Two fermions and an impurity in a one-dimensional trap

Two identical fermions A of mass 1 and an atom B of mass 1 move on a continuous line, each in a harmonic trap with ħ = ω = 1. Pairs repel by gδ(x − x′), with g(AB) = 5. E is the lowest level of odd parity of the internal motion, without the centre of mass's ½.

Bounds are rounded outwards (lower ones down, upper ones up); a tiny safety margin can shift even round values. Gaps come from the printed numbers.

In mass-scaled coordinates this is a plane oscillator, where a pair of reduced mass μ makes a δ line of strength γ = g√μ: 5√(1/2) = 3.5355 for AB. Each ordering fills a wedge of angle φ, with cos²φ = (1/2) × (1/2)/1² = 1/4 (60.00°) for AAB and cos²φ = (1/2) × (1/2)/1² = 1/4 (60.00°) for ABA. Free levels are 2, 4, 4, 6, 6, 6, 8, 8, …, and hard cores on all three pairs give 1 + 180°/60.00° in AAB, so 2 ≤ E ≤ 4.

In the free state with (0, 1) quanta along and across AA, √π V = 2 × 3.5355 × 3/4 ≈ 5.303, so first order estimates 2 + 5.303/√π = 4.992, beyond even the hard-core value.

Weinstein weakens each line by letting it act on only n Hermite modes. With G their free resolvent, each negative eigenvalue of 1/γ + G(ε) is a level lifted above ε. Take ε = 3.24 and the mode x exp(−x²/2), which leaves 1.74 for the motion across. On one line G = Γ(−0.62)/2Γ(−0.12) = 0.20850. Between lines whose directions differ by θ, √π G = Σⱼ C(2j, j) 4⁻ʲ cos²ʲ⁻¹θ (cos²θ − 2j sin²θ)/(2j + 2 − ε):
AB and the other AB, θ = 180° − 60.00°: −√(1/4) × [−1/1.24 − (5/8)/0.76 − (33/128)/2.76 − (85/1024)/4.76 − 0.0246/6.76 + …], so the whole series gives G = 0.49207.
On the normalized difference of the AB modes, 1/γ + G = 0.28284 + 0.20850 − 0.49207 ≈ −0.00073. Of one free level under 3.24, none can stay, so E ≥ 3.24. At 3.29, 0.037 lifts zero of one, too few.

Rayleigh–Ritz with polynomials in each wedge's polar coordinates gives upper bounds. Gaps are relative to the shift from 2, about 1.33.
n | trial functions | lower | upper | gap | time
1 | 4 | 3.24 | 3.83 | 44% | 50 ms
2 | 12 | 3.326 | 3.342 | 1.2% | 50 ms
4 | 40 | 3.33136 | 3.33196 | 0.045% | 60 ms
8 | 84 | 3.331871 | 3.331946 | 0.0056% | 80 ms
16 | 180 | 3.331934 | 3.331946 | 0.00090% | 0.14 s
32 | 288 | 3.3319434 | 3.3319451 | 0.00013% | 0.23 s
So 3.3319434 ≤ E ≤ 3.3319451.

The same methods enclose the other low levels of this symmetry.
level | free | bounds (lower at n = 8) | all cores hard
second | 4 | [4.000000, 4.000001] | 1 + 180°/60.00° ≈ 4.000 in ABA
third | 4 | [5.23640, 5.23670] | 3 + 180°/60.00° ≈ 6.000 in AAB
fourth | 6 | [6.000000, 6.000001] | 3 + 180°/60.00° ≈ 6.000 in ABA
fifth | 6 | [6.690602, 6.690605] | 1 + 360°/60.00° ≈ 7.000 in AAB
sixth | 6 | [7.16280, 7.16358] | 5 + 180°/60.00° ≈ 8.000 in AAB

Scaling all couplings:
g(AB) | lower at n = 16 | upper
0.5 | 2.2713333 | 2.2713336
2.5 | 2.9496366 | 2.9496421
10 | 3.626150 | 3.626164
50 | 3.920090 | 3.920101